Moment hierarchy for the mixed-field Ising antiferromagnet on the Cairo pentagonal lattice with centred pentagons, J = (1, 1, 1, 1, 1), g = 3, h = 0.8

Spins 1/2 with Pauli matrices X, Y, Z sit on the infinite Cairo pentagonal lattice with centred pentagons. Its 2D cell has ten sites (A1, A2, B1 to B4, C1 to C4), and B3(0,−1) is B3 shifted by (0,−1) cells. Each cell's 30 bonds form five symmetry classes:
class 1, J₁ = 1: A1–B1, A1–B2, A1–B3(0,−1), A1–B4, A2–B1(1,1), A2–B2(1,0), A2–B3, A2–B4 (making a connected net)
class 2, J₂ = 1: B1–B4(−1,0), B2–B3 (making dimers)
class 3, J₃ = 1: A1–C1, A1–C2, A1–C3, A1–C4, A2–C1, A2–C2(0,1), A2–C3(1,1), A2–C4(1,0) (spokes, making a connected net)
class 4, J₄ = 1: B1–C3, B2–C4, B3–C2(0,1), B4–C1 (spokes, making dimers)
class 5, J₅ = 1: B1–C2(−1,0), B1–C4, B2–C1, B2–C3(0,1), B3–C1, B3–C3(0,1), B4–C2, B4–C4(1,0) (spokes, making squares)
H = Σ J ZᵢZⱼ − h Σ Xᵢ − g Σ Zᵢ counts each bond once, with g = 3 and h = 0.8. Bound the ground-state energy per site, e.

Bounds and proved ranges are rounded outwards (lower ends down, upper ends up). Gaps and percentages come from the printed numbers.

Let z₁, z₂, z₃, z₄, z₅ be the means of ⟨ZZ⟩ over each class, x(A), x(B), x(C) those of ⟨X⟩ over each letter's sites and m(A), m(B), m(C) those of ⟨Z⟩ over each letter's sites. Then e = 0.8 z₁ + 0.2 z₂ + 0.8 z₃ + 0.4 z₄ + 0.8 z₅ − 0.16 x(A) − 0.32 x(B) − 0.32 x(C) − 0.6 m(A) − 1.2 m(B) − 1.2 m(C). A site's X term anticommutes with its half of its bonds plus its Z term, of norm 7 at an A site, 6 at a B site and 5.5 at a C site. Their squares add, so e ≥ −(1/5)√(0.8² + 7²) − (2/5)√(0.8² + 6²) − (2/5)√(0.8² + 5.5²) ≥ −6.0536.

Any state bounds e from above. These repeat a unit along the given cell vectors, perhaps with commuting or disjoint gates on top, so that interval arithmetic can evaluate them on the infinite lattice.
optimized unit | repeated by | e ≤
ten unentangled spins | (1,0) (0,1) | −2.1701
ten spins with 30 commuting gates exp(−iθSᶻSᶻ), one a bond, in local axes | (1,0) (0,1) | −2.1765
one 15-site and one 5-site cluster | (1,0) (0,2) | −2.1752
one 15-site and one 5-site cluster joined by four 4-site gates | (1,0) (0,2) | −2.1766

The matrix ⟨P†Q⟩ over any list of operators is positive semidefinite in every state. A ground state averaged over symmetries keeps its energy, so entries can be equated under translations and 8 point operations, and many vanish or coincide by spin symmetries and time reversal. Optimizing over the remaining entries, or moments, is a semidefinite program, whose dual certificate is verified in interval arithmetic. Lists are centred on A1, B1 and C1, with 1 included, and reach is the sum of an operator's sites' distances from the centre, in bonds. For example, with A1, B1, C1, B2 as sites 0 to 3, the matrix's real part includes
P \ Q | Z₀ | Z₁ | Z₂ | Z₃ | iY₀
Z₀ | 1 | z₁ | z₃ | z₁ | x(A)
Z₁ | z₁ | 1 | ⟨Z₁Z₂⟩ | ⟨Z₁Z₃⟩ | 0
Z₂ | z₃ | ⟨Z₁Z₂⟩ | 1 | z₅ | 0
Z₃ | z₁ | ⟨Z₁Z₃⟩ | z₅ | 1 | 0
iY₀ | x(A) | 0 | 0 | 0 | 1

rung | operators added (how many at each centre) | moments | e ≥ | relative gap to −2.1766 | seconds
1 | X, Y, Z to reach 1 (27+21+18); H's own bond strings to reach 1 (8+6+5) | 132 | −2.2059 | 1.3% | <0.1
2 | H's own bond strings to reach 3 (36+31+29) | 416 | −2.2011 | 1.1% | 0.1
3 | other Pauli strings on bonds to reach 1 (64+48+40) | 1067 | −2.1807 | 0.19% | 0.7
4 | X, Y, Z to reach 3 (123+117+120); H's own bond strings to reach 4 (48+44+43) | 3973 | −2.1785 | 0.087% | 24

Starting from rung 3's −2.1807, each group of operators is either dropped or extended by one shell, and the extensions' gains were used to choose rung 4:
operators | e ≥ if dropped | next reach (how many) | moments | e ≥ if extended
X, Y, Z | −2.2332 | 2 (63+60+60) | 2099 | −2.1789
H's own bond strings | −2.1846 | 4 (48+44+43) | 1439 | −2.1802
other Pauli strings on bonds | −2.2011 | 2 (128+96+80) | 2549 | −2.1795
Dropping X, Y, Z costs most, 0.0525 or 1280% of that rung's gap. Of the extensions that were run, that of X, Y, Z gains most, 0.0018 or 44% of that rung's gap.

Rung 4 raises the −6.0536 found by hand to −2.1785, with a separate certificate that isn't printed. So −2.1785 ≤ e ≤ −2.1766. Diagonalizing 10 sites with periods (1,0) (0,1) gives an uncertified −2.1768. Minimizing and maximizing a mean under rung 3 and e ≤ −2.1766 bounds it too.
symmetry-averaged mean | rung 4, uncertified | best trial state | proved range
z₁ | −0.790 | −0.805 | −0.851 to −0.686
z₂ | 0.589 | 0.653 | 0.128 to 0.725
z₃ | −0.890 | −0.921 | not run
z₄ | 0.734 | 0.770 | not run
z₅ | 0.734 | 0.769 | not run
x(A) | 0.234 | 0.211 | not run
x(B) | 0.566 | 0.562 | not run
x(C) | 0.326 | 0.325 | not run
m(A) | −0.941 | −0.975 | not run
m(B) | 0.787 | 0.821 | not run
m(C) | 0.941 | 0.944 | 0.892 to 0.967
ZZ on A1–B3 (2 steps) | −0.744 | not run | −0.838 to −0.351
ZZ on A1–C1(0,−1) (2 steps) | −0.880 | not run | −0.939 to −0.566
ZZ on A1–C1(−1,0) (3 steps) | −0.894 | not run | not run
ZZ on A1–B1(0,1) (3 steps) | −0.762 | not run | not run
ZZ on A1–B1(0,−1) (4 steps) | −0.726 | not run | not run

At other values of g, rung 3 and a state with commuting gates, its repeating unit and angles chosen afresh for each row, give these bounds, beside some of the rung's uncertified means:
g | e ≥ | e ≤ | relative gap | m(A) | m(B) | m(C) | ZZ on A1–B3
0 | −1.4048 | −1.3394 | 4.9% | 0.00 | 0.00 | 0.00 | 0.36
1 | −1.5348 | −1.4741 | 4.1% | −0.40 | −0.05 | 0.82 | 0.42
2 | −1.8091 | −1.7394 | 4.0% | −0.37 | 0.03 | 0.93 | 0.49
4 | −2.7197 | −2.7192 | 0.018% | −0.97 | 0.93 | 0.97 | −0.90
5 | −3.2962 | −3.2960 | 0.0061% | −0.96 | 0.96 | 0.98 | −0.92
7 | −4.5093 | −4.5090 | 0.0067% | −0.72 | 0.98 | 0.99 | −0.71